Rydberg blockade on an 11-site fragment of the body-centred cubic lattice, at detuning Δ = 3

Among 11 atoms, the blockaded pairs are 1–3, 1–5, 2–4, 2–6, 3–7, 3–8, 4–9, 4–10, 5–7, 5–8, 6–9, 6–10, 8–11, 9–11. No such pair may be doubly excited. In units of half the Rabi frequency, H = −Σ σˣᵢ − Δk on the allowed configurations, where k counts excited atoms and Δ = 3. Bound the lowest energy E₀.

Bounds, including those on Hψ/ψ, ⟨k⟩ and the cliques' levels, are rounded outwards (lower ones down, upper ones up). Widths come from the printed bounds.

Keeping the blockade only inside the cliques {1,3}, {2,4}, {5,7}, {6,10}, {8,11}, {9} enlarges the space, which can only lower the energy. Each clique is then a superatom whose drive grows as √size, with lowest level −(3 + √(9 + 4×2))/2 > −3.562 and −(3 + √(9 + 4×1))/2 > −3.303, so E₀ ≥ −5×3.562 − 3.303 = −21.113.

Off-diagonal elements are ≤ 0, so E₀ ≥ min Hψ/ψ for any ψ > 0 (Barta). The N(k) configurations with k excitations leave at most F(k) atoms free to be excited. Take ψ = 1.9ᵏ. Then Hψ/ψ (last column) is lowest for an excited set that leaves the most free:
k | N | such a set | its free atoms | F | −k/1.9 − 3k − 1.9F ≥
0 | 1 | {} | {1…11} | 11 | −20.9
1 | 11 | {1} | {2,4,6…11} | 8 | −18.73
2 | 41 | {1,7} | {2,4,6,8,9,10,11} | 7 | −20.36
3 | 62 | {1,7,8} | {2,4,6,9,10} | 5 | −20.08
4 | 42 | {1,2,7,10} | {8,9,11} | 3 | −19.81
5 | 12 | {1,2,7,8,9} | {10} | 1 | −19.54
6 | 1 | {1,2,7,8,9,10} | {} | 0 | −21.16
So this ψ gives E₀ ≥ −21.16. From above, ψ = 5.3ᵏ weights the rows by N×28.09ᵏ, mostly k = 4 (3.6%), k = 5 (28.8%) and k = 6 (67.4%). The unrounded weights give ⟨k⟩ ≥ 5.634, so E₀ ≤ −(3 + 2/5.3)⟨k⟩ ≤ −19.02.

Now let ψ be any function of k. Barta gives E₀ ≥ −20.2 if every ratio r(k) = ψ(k+1)/ψ(k) has F(k)r(k) ≤ 20.2 − 3k − k/r(k−1). Rounding each down:
  r(0) = 20.2/11 → 1.836
  r(1) = (20.2 − 3 − 1/1.836)/8 → 2.081
  r(2) = (20.2 − 6 − 2/2.081)/7 → 1.891
  r(3) = (20.2 − 9 − 3/1.891)/5 → 1.922
  r(4) = (20.2 − 12 − 4/1.922)/3 → 2.039
  r(5) = (20.2 − 15 − 5/2.039)/1 → 2.747
and finally 20.2 − 18 − 6/2.747 ≈ 0.016 ≥ 0. This is a tridiagonal eigenproblem with squared off-diagonals (k+1)F(k) = 11, 16, 21, 20, 15, 6. Rayleigh's upper bound replaces F(k) by its mean (k+1)N(k+1)/N(k), giving 11, 2²×41/11 ≈ 14.9, 3²×62/41 ≈ 13.6, 4²×42/62 ≈ 10.8, 5²×12/42 ≈ 7.14, 6²×1/12 ≈ 3.00.

Or each excited atom brings its own factor:
atoms | neighbours | factor | true occupation ≈
1, 2, 7, 10 | 1: {3,5} | 2.6 | 0.92
11 | 11: {8,9} | 0.94 | 0.001
3, 4, 5, 6 | 3: {1,7,8} | 0.94 | <0.0001
8, 9 | 8: {3,5,11} | 2.6 | 0.91
Of the 170 configurations, none is worse than the first of these three:
  {3,4,5,6,11} excited, none free: −15 − 5/0.94 ≥ −20.320
  {1,2,7,8,9,10} excited, none free: −18 − 6/2.6 ≥ −20.308
  none excited, all free: −6×2.6 − 5×0.94 ≥ −20.300
So E₀ ≥ −20.320, against −21.16 with one factor.

Barta's and Rayleigh's bounds, each optimized separately, with parameters counted after symmetry and widths relative to the 1.81909 that driving provably gains below −18:
  ψ(k), from the two tridiagonal eigenvalues (6 parameters): [−20.1922, −19.0579], 62%
  a factor per excited atom (4 parameters): [−20.3080, −19.8189], 27%
  × a function of k (9 parameters): [−19.9012, −19.8190], 4.5%
  × a factor per free atom (13 parameters): [−19.81997, −19.81909], 0.048%
  × second-neighbour pair factors (16 parameters): [−19.81939, −19.81909], 0.016%
  eigenvector (all 170 configurations): [−19.81910, −19.81909]

Eigenvectors also give E₀ ≥ −18.4546 at Δ = 2.75 and −21.2001 at 3.25. By concavity in Δ, the ground state's ⟨k⟩ lies between 4(19.81909 − 18.4546) = 5.45796 and 4(21.2001 − 19.81909) = 5.52404. So a measurement finds the one maximum independent set with probability ≥ ⟨k⟩ − 5 ≥ 0.45796 (numerically 0.59).